Freezing one spin at a time: a lower bound for a heptagonal bipyramid in the Hubbard model

The nine sites have one orbital each, and the 21 bonds are 1–2–…–8, 1–7, 1–8, 1–9, 2–8, 2–9, 3–8, 3–9, 4–8, 4–9, 5–8, 5–9, 6–8, 6–9 and 7–9. The Hamiltonian is H = −Σ tᵢⱼhᵢⱼ + U Σ nᵢ↑nᵢ↓, where hᵢⱼ = Σσ (c†ᵢσ cⱼσ + h.c.) hops along a bond. The hopping tᵢⱼ is 0.5 on 1–8, 1–9, 2–8, 2–9, 3–8, 3–9, 4–8, 4–9, 5–8, 5–9, 6–8, 6–9, 7–8 and 7–9, and 1 on the other bonds, with U = 2.

We bound E₀, the lowest energy of this finite lattice model with eight electrons, from below using only 9×9 matrices.

Bounds are rounded outwards (lower ones down, upper ones up), unless marked “about”. Gaps and percentages come from the printed numbers.

The one-electron levels are −3.121, −1.247 (twice), 0, 0.445 (twice), 1.121 and 1.802 (twice), so eight free electrons close a shell below a gap of 0.445. Minimizing the one-body part and the interaction separately gives about −11.23. From above, the best determinant found, which breaks spin symmetry with |n↑ − n↓| up to 0.57, gives −7.638 and a Lanczos vector of spin 0 over 15,876 determinants gives E₀ ≤ −8.140, a correlation energy of 0.502.

Every multiplet has a state with four electrons of each spin. Write H = H↑ + H↓, where H↑ has the up spins' one-body terms and half of the interaction. The down electrons don't move in H↑ (a Falicov–Kimball model), so its minimum is found by freezing them on four sites, raising those by 1, and filling the lowest four levels. H↓ has the same minimum. There are 126 patterns, in 11 symmetry classes, and all were bounded in interval arithmetic in <0.01 s. These are the lowest eight and the highest two. A bond is cut if just one of its ends holds a frozen electron.

frozen on | equivalent patterns | bonds cut | moving electrons there | energy ≥
{1, 2, 4, 6} | 7 | 14 | 1.02 | −4.3216
{1, 3, 8, 9} | 7 | 14 | 0.72 | −4.2873
{1, 2, 3, 4} | 7 | 10 | 1.13 | −4.2637
{1, 2, 3, 5} | 14 | 12 | 1.18 | −4.2469
{1, 2, 4, 5} | 7 | 12 | 1.22 | −4.2172
{1, 3, 5, 8} | 14 | 13 | 1.09 | −4.1875
{1, 4, 8, 9} | 7 | 14 | 0.83 | −4.1797
{1, 2, 4, 8} | 28 | 11 | 1.09 | −4.1701
{1, 2, 5, 8} | 14 | 11 | 1.20 | −4.1184
{1, 2, 8, 9} | 7 | 12 | 0.89 | −4.0362

With {1, 2, 4, 6} frozen, the filled levels are −2.754, −0.879, −0.688 and 0, and the next is 0.785. No pattern cuts more than its 14 bonds. Before rounding, the filled levels add up to the table's first energy, so E₀ ≥ 2×(−4.3216) = −8.6432. That closes 84% of the distance from −11.23 to the upper bound and leaves 100% of the correlation energy.

Nothing yet makes the frozen and the moving electrons share one density, as the two spins do at Sᶻ = 0 in any multiplet. Adding Σ wᵢ(nᵢ↑ − nᵢ↓) to H↑ and subtracting it from H↓ leaves H unchanged, and keeps the halves mirror images. A moving electron now pays wᵢ and a frozen one −wᵢ. The table gives mean densities per spin and site for the pattern above, each rounded on its own, and tuned values of w, with w₁ = 0.

equivalent sites | frozen | moving | trial state | w
1, 2, 3, 4, 5, 6, 7 | 4/7 | 0.38 | 0.40 | 0
8, 9 | 0 | 0.66 | 0.59 | 0.01

lowest patterns now | bonds cut | filled levels' sum ≥ | Σw over the pattern | energy ≥
{1, 2, 4, 6} | 14 | −4.3085 | 0 | −4.3085
{1, 3, 8, 9} | 14 | −4.2852 | 0.02 | −4.3052
{1, 2, 3, 4} | 10 | −4.2503 | 0 | −4.2503
{1, 2, 3, 5} | 12 | −4.2336 | 0 | −4.2336
{1, 2, 4, 5} | 12 | −4.2040 | 0 | −4.2040
{1, 4, 8, 9} | 14 | −4.1777 | 0.02 | −4.1977

So E₀ ≥ 2×(−4.3085) = −8.6170, and the gap shrinks by 5%, to 95% of the correlation energy. For other U and electron numbers N the same steps give:

U | N | a lowest pattern at w = 0 | bonds cut | E₀ ≥ | with tuned w | E₀ ≤ (determinant)
−4 | 8 | {1, 2, 4, 6} | 14 | −21.896 | −21.774 | −20.127
0.5 | 8 | {1, 2, 4, 6} | 14 | −10.482 | −10.343 | −10.297
4 | 8 | {1, 3, 8, 9} | 14 | −7.375 | −7.191 | −5.265
8 | 8 | {1, 3, 8, 9} | 14 | −5.943 | −5.663 | −3.401
16 | 8 | {1, 3, 8, 9} | 14 | −4.743 | −4.428 | −2.485
2 | 2 | {1} | 4 | −6.083 | −6.072 | −6.018
2 | 4 | {1, 8} | 9 | −8.360 | −8.353 | −8.105
2 | 6 | {1, 8, 9} | 14 | −10.151 | −9.470 | −9.045
2 | 10 | {1, 2, 4, 6, 8} | 13 | −6.040 | −5.972 | −5.112
2 | 12 | {1, 2, 3, 4, 5, 8} | 9 | −2.089 | −2.089 | −1.480
2 | 14 | {1, 2, 3, 4, 5, 6, 7} | 14 | 2.792 | 3.552 | 3.936